A lower bound worked in full for dimethyl disulfide (CH₃SSCH₃) with C1–H2 at 1.9 Å, (4e, 4o)

The model geometry is C2, with these bond lengths in Å: C1–S1, C2–S2 1.83; S1–S2 2.03; C1–H1, C2–H4 1.08; C1–H2, C2–H6 1.09; C1–H3, C2–H5 1.08. Angles: S2–S1–C1 102°, H1–C1–S1 109°, H2–C1–S1 110°, H3–C1–S1 106°. Dihedrals: C2–S2–S1–C1 90°, S2–S1–C1–H1 56°, H2–C1–S1–S2 −65°, H3–C1–S1–S2 175°. From there C1–H2 is set to 1.9 Å, the pieces moving rigidly. H is the Coulomb Hamiltonian of 4 electrons in the 4 natural orbitals of a singlet CASSCF/6-31G solution, with 23 inner orbitals kept full.

Orbitals (main atomic weights):
1: σ(C2–H5); C2 2p 48%, H5 1s 42%
2: σ(C1–H2); H2 1s 51%, C1 2p 42%
3: σ*(C1–H2); H2 1s 49%, C1 2p 40%
4: σ*(C2–H5); H5 1s 55%, C2 2p 30%

With E_pq = Σ_σ a†_pσ a_qσ, and leaving out the constant energy of the nuclei and inner orbitals, H = Σ h_pq E_pq + ½ Σ (pq|rs)(E_pq E_rs − δ_qr E_ps). The integrals below, rounded to whole millihartrees (mEh), define this finite model, whose lower bounds say nothing about the continuum. Those not related to them by permutation symmetry are zero.
h₁₁ = −1584, h₂₂ = −1152, h₃₃ = −920, h₄₄ = −686, h₁₂ = −2, h₁₄ = 12, h₂₃ = −32, h₂₄ = 2, h₃₄ = −7
(11|11) = 664, (22|22) = 471, (33|33) = 499, (44|44) = 715, (11|22) = 133, (11|33) = 132, (11|44) = 665, (22|33) = 474, (22|44) = 133, (33|44) = 131
(14|14) = 171, (23|23) = 168
(11|13) = 8, (11|14) = 17, (11|23) = 5, (11|24) = −1, (11|34) = 5, (12|23) = −2, (13|14) = 2, (13|22) = −5, (13|33) = −5, (13|44) = 9, (14|22) = −14, (14|33) = −13, (14|34) = 3, (14|44) = 31, (22|23) = 19, (22|34) = −3, (23|24) = −1, (23|33) = 13, (23|44) = 5, (24|44) = −1, (33|34) = −3, (34|44) = 5

Enclose its lowest singlet energy E by a trial state and a certificate short enough to check.

Energy bounds are rounded outwards (lower ones down, upper ones up), and floors on eigenvalues and the certificate's constant are rounded down. Gaps come from the printed energies.

The determinant Φ with occupations |2200⟩ has E₀ = 2h₁₁ + 2h₂₂ + (11|11) + (22|22) + 4(11|22) = −3805. These orthogonal functions have its spin:
E₃₂²Φ/2, with coupling to Φ (23|23) = 168, lies −2h₂₂ + 2h₃₃ − (22|22) + (33|33) − 4(11|22) + 4(11|33) = 488 above it
E₄₁²Φ/2, with coupling to Φ (14|14) = 171, lies −2h₁₁ + 2h₄₄ − (11|11) + (44|44) − 4(11|22) + 4(22|44) = 1847 above it
E₃₁²E₄₂²Φ/4, with coupling to Φ 0
On Φ and these, H − E₀ has the lower triangle [0; 168, 488; 171, 0, 1847; 0, 171, 168, 2331]. The coefficients 1, −0.31, −0.09, 0.03 give E ≤ −3805 − 75.0724/1.1051 ≤ −3872.93. Full CI, which is numerically exact, gives E ≤ −3872.957, so the correlation energy E₀ − E is 67.957 mEh.

On 4 electrons, H is a sum over pairs of K = (h + h′)/3 + v, where h and h′ act on the pair's two electrons and v is their repulsion. A singlet has on average 3 singlet and 3 triplet pairs. Each costs at least K's lowest eigenvalue for its spin (the D condition). The normalized pair 11 has 2×(−1584)/3 + 664 = −392.0, and 12 has (−1584 − 1152)/3 + 133 ± 0. Here are K's blocks, as rounded lower triangles, each with a floor on its eigenvalues that was proved by exact elimination.
Singlet 11, 12, 13, 14, 22, 23, 24, 33, 34, 44: [−392.0; −0.9, −779.0; 11.3, −5.7, −702.7; 29.7, −0.3, 4.7, 79.3; 0, −0.9, −2.8, 0, −297.0; 0, −7.0, −0.7, 0, 11.8, −48.7; 0, −10.0, 0, −0.7, 0.9, −6.3, −479.7; 0, 0, −7.1, 0, 168.0, 3.3, 0, −114.3; 2.8, 0, −9.0, 12.0, −1.4, 0.7, −5.7, −7.5, −404.3; 171.0, 0, 4.2, 49.5, 0, 0, −0.5, 0, 3.8, 257.7] ≥ −779.9
Triplet 12, 13, 14, 23, 24, 34: [−779.0; −5.7, −702.7; −0.3, 0.7, −262.7; 3.0, −0.7, 0, −384.7; 10.0, 0, −0.7, −4.3, −479.7; 0, 9.0, 6.0, −0.7, −5.7, −404.3] ≥ −779.8
So E ≥ −3×779.9 − 3×779.8 = −4679.1, a gap of 1186% of the correlation energy.

Holes give the Q condition. The full shell has the Fock elements F₁₁ = −1584 + 664 + 2×133 + 2×132 + 2×665 − 171 = 769, F₂₂ = −1152 + 471 + 2×133 + 2×474 − 168 + 2×133 = 631, F₃₃ = −920 + 499 + 2×132 + 2×474 − 168 + 2×131 = 885, F₄₄ = −686 + 715 + 2×665 − 171 + 2×133 + 2×131 = 1716, F₁₂ = −2, F₁₃ = 10, F₁₄ = 6, F₂₃ = 20, F₂₄ = −1 and F₃₄ = −2, and the energy tr(h + F) = −341. Its 4 holes have −F for h and the same repulsion, and form 3 singlet and 3 triplet pairs.
Singlet 11, 12, 13, 14, 22, 23, 24, 33, 34, 44: [151.3; 0.9, −333.7; 6.6, −1.7, −419.3; 21.2, −0.7, 7.7, 7.7; 0, 0.9, −2.8, 0, 50.3; 0, −10.3, 0.7, 0, 17.4, 136.7; 0, −16.0, 0, 0.7, 0.5, −3.3, −649.3; 0, 0, −11.8, 0, 168.0, 9.0, 0, −91.0; 2.8, 0, −15.0, 8.7, −1.4, 0.3, −1.7, −3.3, −736.0; 171.0, 0, 4.2, 41.0, 0, 0, −0.9, 0, 8.0, −429.0] ≥ −737.1
Triplet 12, 13, 14, 23, 24, 34: [−333.7; −1.7, −419.3; −0.7, 3.7, −334.3; 6.3, 0.7, 0, −199.3; 16.0, 0, 0.7, −1.3, −649.3; 0, 15.0, 2.7, −0.3, −1.7, −736.0] ≥ −736.8
So E ≥ −341 − 3×737.1 − 3×736.8 = −4762.7, a gap of 1309%.

Subtracting squares first does better. Let γ_pq = ⟨E_pq⟩ and Γ_pq,rs = Σ_στ ⟨a†_pσ a†_qτ a_sτ a_rσ⟩ = Γ_qp,sr = Γ_rs,pq in a real state, so that ⟨H⟩ = Σ h_pq γ_pq + ½ Σ (pr|qs) Γ_pq,rs. ‖B‖² is ⟨B†B⟩ summed over any spin components, P†_pq = a†_p↑a†_q↓ + a†_q↑a†_p↓ (one term if p = q), and σ_pq = a†_p σ a_q with Pauli's matrices.
s₁ = ‖P†₁₁ + 0.09P†₄₄‖² = 1.0081 − γ₁₁ − 0.0081γ₄₄ + 0.5Γ₁₁,₁₁ + 0.00405Γ₄₄,₄₄ + 0.09Γ₁₁,₄₄
s₂ = ‖σ₁₁ − 0.11σ₁₄‖² = 3γ₁₁ + 0.0363γ₄₄ − 0.66γ₁₄ − 3Γ₁₁,₁₁ − 0.0242Γ₁₄,₁₄ − 0.0121Γ₁₄,₄₁ + 0.66Γ₁₁,₁₄
s₃ = ‖P†₂₂ + 0.31P†₃₃ + 0.05P†₂₃‖² = 1.1011 − 1.0025γ₂₂ − 0.0986γ₃₃ − 0.131γ₂₃ + 0.5Γ₂₂,₂₂ + 0.0025Γ₂₃,₂₃ + 0.0025Γ₂₃,₃₂ + 0.04805Γ₃₃,₃₃ + 0.1Γ₂₂,₂₃ + 0.31Γ₂₂,₃₃ + 0.031Γ₂₃,₃₃
s₄ = ‖σ₁₁ − 0.66σ₁₃‖² = 3γ₁₁ + 1.3068γ₃₃ − 3.96γ₁₃ − 3Γ₁₁,₁₁ − 0.8712Γ₁₃,₁₃ − 0.4356Γ₁₃,₃₁ + 3.96Γ₁₁,₁₃
s₅ = ‖σ₂₂ + 0.13σ₁₂‖² = 3.0507γ₂₂ − 0.0338Γ₁₂,₁₂ − 0.0169Γ₁₂,₂₁ − 3Γ₂₂,₂₂ − 0.78Γ₁₂,₂₂
s₆ = ‖σ₁₁ + 0.08σ₁₂‖² = 3γ₁₁ + 0.0192γ₂₂ + 0.48γ₁₂ − 3Γ₁₁,₁₁ − 0.0128Γ₁₂,₁₂ − 0.0064Γ₁₂,₂₁ − 0.48Γ₁₁,₁₂
s₇ = ‖P†₁₃ − 0.69P†₂₂‖² = 2.4761 − γ₁₁ − 0.4761γ₂₂ − γ₃₃ + Γ₁₃,₁₃ + Γ₁₃,₃₁ + 0.23805Γ₂₂,₂₂ − 1.38Γ₁₃,₂₂

In ⟨H⟩ − 1146.9s₁ − 83.3s₂ − 262s₃ − 5.8s₄ − 2s₅ − 5s₆ − 2.4s₇, these coefficients change:
constant: −1.0081×1146.9 − 1.1011×262 − 2.4761×2.4 ≥ −1450.63
γ₁₁: −1584 + 1146.9 − 3×83.3 − 3×5.8 − 3×5 + 2.4 = −717
γ₂₂: −1152 + 1.0025×262 − 3.0507×2 − 0.0192×5 + 0.4761×2.4 ≈ −894.4
γ₃₃: −920 + 0.0986×262 − 1.3068×5.8 + 2.4 ≈ −899.35
γ₄₄: −686 + 0.0081×1146.9 − 0.0363×83.3 ≈ −679.73
γ₁₂: −4 − 0.48×5 = −6.4
γ₁₃: 3.96×5.8 ≈ 22.97
γ₁₄: 24 + 0.66×83.3 ≈ 78.98
γ₂₃: −64 + 0.131×262 ≈ −29.68
Γ₁₁,₁₁: 332 − 0.5×1146.9 + 3×83.3 + 3×5.8 + 3×5 = 40.85
Γ₁₂,₁₂: 133 + 0.0338×2 + 0.0128×5 ≈ 133.13
Γ₁₂,₂₁: 0.0169×2 + 0.0064×5 ≈ 0.07
Γ₁₃,₁₃: 132 + 0.8712×5.8 − 2.4 ≈ 134.65
Γ₁₃,₃₁: 0.4356×5.8 − 2.4 ≈ 0.13
Γ₁₄,₁₄: 665 + 0.0242×83.3 ≈ 667.02
Γ₁₄,₄₁: 171 + 0.0121×83.3 ≈ 172.01
Γ₂₂,₂₂: 235.5 − 0.5×262 + 3×2 − 0.23805×2.4 ≈ 109.93
Γ₂₃,₂₃: 474 − 0.0025×262 ≈ 473.35
Γ₂₃,₃₂: 168 − 0.0025×262 ≈ 167.35
Γ₃₃,₃₃: 249.5 − 0.04805×262 ≈ 236.91
Γ₄₄,₄₄: 357.5 − 0.00405×1146.9 ≈ 352.86
Γ₁₁,₁₂: 0.48×5 = 2.4
Γ₁₁,₁₃: 16 − 3.96×5.8 ≈ −6.97
Γ₁₁,₁₄: 34 − 0.66×83.3 ≈ −20.98
Γ₁₁,₄₄: 171 − 0.09×1146.9 ≈ 67.78
Γ₁₂,₂₂: 0.78×2 = 1.56
Γ₁₃,₂₂: −4 + 1.38×2.4 ≈ −0.69
Γ₂₂,₂₃: 38 − 0.1×262 = 11.8
Γ₂₂,₃₃: 168 − 0.31×262 = 86.78
Γ₂₃,₃₃: 26 − 0.031×262 ≈ 17.88
Sharing each, unrounded, among its equal moments gives new integrals, and a new K.
Singlet 11, 12, 13, 14, 22, 23, 24, 33, 34, 44: [−396.30; 0.19, −403.94; 0.49, 0.05, −404.00; 3.78, −0.33, 4.67, 373.45; 0, −0.41, −0.49, 0, −376.41; 0, −3.17, −1.07, 0, 1.35, 42.77; 0, −0.84, 0, −1.07, 0.94, −6.33, −391.71; 0, 0, −1.66, 0, 86.78, 5.65, 0, −125.74; 2.83, 0, 0.16, 15.83, −1.41, 0.67, 0.05, −7.54, −395.36; 67.78, 0, 4.24, 62.46, 0, 0, −0.47, 0, 3.77, 252.55] ≥ −404.25
Triplet 12, 13, 14, 23, 24, 34: [−404.07; 0.05, −404.26; −0.33, 0.67, 29.43; −0.83, −1.07, 0, −291.92; 0.84, 0, −1.07, −4.33, −391.71; 0, −0.16, 9.83, −0.67, 0.05, −395.36] ≥ −404.29
So E ≥ −1450.63 − 3×404.25 − 3×404.29 = −3876.25, a gap of 4.8%, and with the short trial state −3876.25 ≤ E ≤ −3872.93.

What each square buys, with the weights optimized afresh each time:
square | E ≥ with those up to it | E ≥ with all but it
s₁ | −4134 | −4449
s₂ | −4014.3 | −3947.9
s₃ | −3893.1 | −4011.5
s₄ | −3879.0 | −3893.1
s₅ | −3877.8 | −3877.7
s₆ | −3876.4 | −3876.9
s₇ | −3875.7 | −3876.4

A semidefinite program over all squares of aa, a†a† and a†a (DQG) certifies −3872.986 (a gap of 0.043%, in 0.06 s). Adding T1 and T2′, the sums of two squares of cubic operators whose three-electron terms cancel, gives −3872.958 (exact but for rounding).